Ising model on the stacked triangular lattice, with J₁, J₂, J₃′ and Y

The infinite stacked triangular lattice consists of the integer points (x, y, z), with metric R² = x² + xy + y² + 2z². Each site has a spin σ = ±1, and H = Σ J σᵢσⱼ + Σ Y σᵢσⱼσₖσₗ, counting each pair once, with couplings labelled by symmetry class. Y acts on every image of the rhombus (0,0,0), (1,0,0), (0,1,0), (1,1,0) (3 per site).

class | R² | example | pairs per site
1 | 1 | (0,0,0) to (1,0,0) | 3
2 | 2 | (0,0,0) to (0,0,1) | 1
3′ | 3 | (0,0,0) to (1,1,0), Δz = 0 | 3

Bound the ground-state energy per site, E₀, for (J₁, J₂, J₃′, Y) = (4, 2, 2, 1), (−4, 1, 2, 1), (3, 1, 1, −1) and (6, 1, −2, −1).

With spatial averages C = ⟨σᵢσⱼ⟩ and U = ⟨σᵢσⱼσₖσₗ⟩, the energy per site is E = 3J₁C₁ + J₂C₂ + 3J₃′C₃′ + 3YU. An inequality that holds in every state of a small cluster can be averaged over all the cluster's symmetry images. That makes it a linear constraint on these moments in any configuration, periodic or not. Below, a, b, c, … are the values on a cluster's sites, in order, and brackets give the classes of their pairs. Each step adds a constraint that the last optimum violates, and minimizes E again. The steps were picked from a wider search, with the final certificate known.

For (4, 2, 2, 1), E = 12C₁ + 2C₂ + 6C₃′ + 3U. Term by term, E ≥ −23 at the moments (C₁, C₂, C₃′, U) = (−1, −1, −1, −1).
On the equilateral triangle a (0,0,0), b (1,0,0), c (0,1,0) [all pairs in class 1], ⟨(a+b+c)²⟩ = 3 + 6C₁ ≥ 1, as the sum is odd, so L₁ = 1 + 3C₁ ≥ 0. It was −2 at the last optimum; now linear programming gives E ≥ −15 at (−1/3, −1, −1, −1).
On the equilateral triangle a (2,0,0), b (0,1,0), c (1,2,0) [all pairs in class 3′], (a+b+c)² ≥ 1 gives L₂ = 1 + 3C₃′ ≥ 0. It was −2; now E ≥ −11 at (−1/3, −1, −1/3, −1).
On the rhombus a (0,0,0), b (1,0,0), c (0,1,0), d (1,1,0) [ab, ac, bc, bd, cd in class 1; ad in 3′; abcd in U], ⟨(1−a)(1−b)(1−c)(1−d) + (1+a)(1+b)(1+c)(1+d)⟩ = 2 + 10C₁ + 2C₃′ + 2U, so L₃ = 1 + 5C₁ + C₃′ + U ≥ 0. It was −2; now E ≥ −31/5 at (1/15, −1, −1/3, −1).
On the sites of L₃, ⟨(1−a)(1+b)(1+c)(1−d) + (1+a)(1−b)(1−c)(1+d)⟩ = 2 − 6C₁ + 2C₃′ + 2U, so L₄ = 1 − 3C₁ + C₃′ + U ≥ 0. It was −8/15; now E ≥ −6 at (0, −1, −1/3, −2/3).
The certificate is E + 6 = L₂ + (21/8)L₃ + (3/8)L₄ + 2(1 + C₂), in which no term is negative. From above, a search of periodic cells suggests σ = −1 only at (0,0,0), (1,0,0), (0,1,1), (0,2,1), with periods (2,−2,0), (1,1,1), (1,1,−1) (8-site cell). Per cell 12 of 24, 8 of 8 and 16 of 24 pairs are antiparallel, which matches the optimum, so E₀ = −6.
Relative to the ordering energy (a uniformly random configuration’s energy minus this one’s), 6, the gap went 283%, 150%, 83%, 3.3%, 0, and dropping one constraint reopens it to 33% (L₂), 83% (L₃) or 3.3% (L₄). For general couplings the multipliers are J₃′ − Y on L₂, (3J₁ + 9Y)/8 on L₃, (15Y − 3J₁)/8 on L₄ and J₂ on (1 + C₂). Varying J₂ alone, the proof holds for J₂ ≥ 0.

For (−4, 1, 2, 1), E = −12C₁ + C₂ + 6C₃′ + 3U. With L₁ to L₄, E ≥ −20/3 at (5/9, −1, −1/3, 1).
On (0,0,0), (1,0,0), (1,1,0) [ab, bc in 1; ac in 3′], (a−b+c)² ≥ 1 gives L₅ = 1 − 2C₁ + C₃′ ≥ 0. It was −4/9; now E ≥ −6 at (1/3, −1, −1/3, 1/3).
The certificate is E + 6 = (1/2)L₂ + 3L₄ + (3/2)L₅ + (1 + C₂). Take σ = −1 only where y + 2z ≡ 0, 1 mod 4 (4-site cell). Per cell 4 of 12, 4 of 4 and 8 of 12 pairs are antiparallel, which matches the optimum, so E₀ = −6.
Relative to the ordering energy, 6, the gap went 11%, 0, and dropping one constraint reopens it to 17% (L₂), 67% (L₄) or 11% (L₅). The simpler choice of σ = −1 only where z ≡ 0 mod 2 (2-site cell) has moments (1, −1, 1, 1), so the certificate's nonzero term is L₂ = 4, and it lies (1/2)·4 = 2 above the lower bound.

For (3, 1, 1, −1), E = 9C₁ + C₂ + 3C₃′ − 3U. With L₁ to L₅, E ≥ −8 at (−1/3, −1, −1/3, 1).
The certificate is E + 8 = 3L₁ + L₂ + (1 + C₂) + 3(1 − U). Take σ = −1 only where y + z ≡ 0 mod 2 (2-site cell). Per cell 4 of 6, 2 of 2 and 4 of 6 pairs are antiparallel, which matches the optimum, so E₀ = −8.
Relative to the ordering energy, 8, dropping one constraint reopens the gap to 10% (L₂). Dropping just L₁ costs nothing. For general couplings the multipliers are J₁ on L₁, J₃′ on L₂, J₂ on (1 + C₂) and −3Y on (1 − U). Varying J₃′ alone, the proof holds for J₃′ ≥ 0.

For (6, 1, −2, −1), E = 18C₁ + C₂ − 6C₃′ − 3U. With L₁ to L₅, E ≥ −16 at (−1/3, −1, 1, 1).
On the rhombus a (0,0,0), b (1,0,0), c (0,1,0), d (1,1,0), add these lines, whose means follow the arrows:
  bc → C₁
  −ad → −C₃′
  −abcd → −U
Over 2⁴ states the least sum is −1, so L₆ = 1 + C₁ − C₃′ − U ≥ 0. It was −4/3; now E ≥ −12 at (−1/3, −1, 1, −1/3).
The certificate is E + 12 = 5L₁ + 3L₆ + (1 + C₂) + 3(1 − C₃′). Take σ = −1 only where 2x − 2y + 3z ≡ 0, 1, 2 mod 6 (6-site cell). Per cell 12 of 18, 6 of 6 and 0 of 18 pairs are antiparallel, which matches the optimum, so E₀ = −12.
Relative to the ordering energy, 12, the gap went 33%, 0, and dropping one constraint reopens it to 33% (L₆). Dropping just L₁ costs nothing. As U = −1/3 + (1/3)L₁ − L₆ + (1 − C₃′), any configuration within ε of E₀ has −1/3 − (1/3)ε ≤ U ≤ −1/3 + (1/3)ε.

The searches whose results were kept took 0.9 s.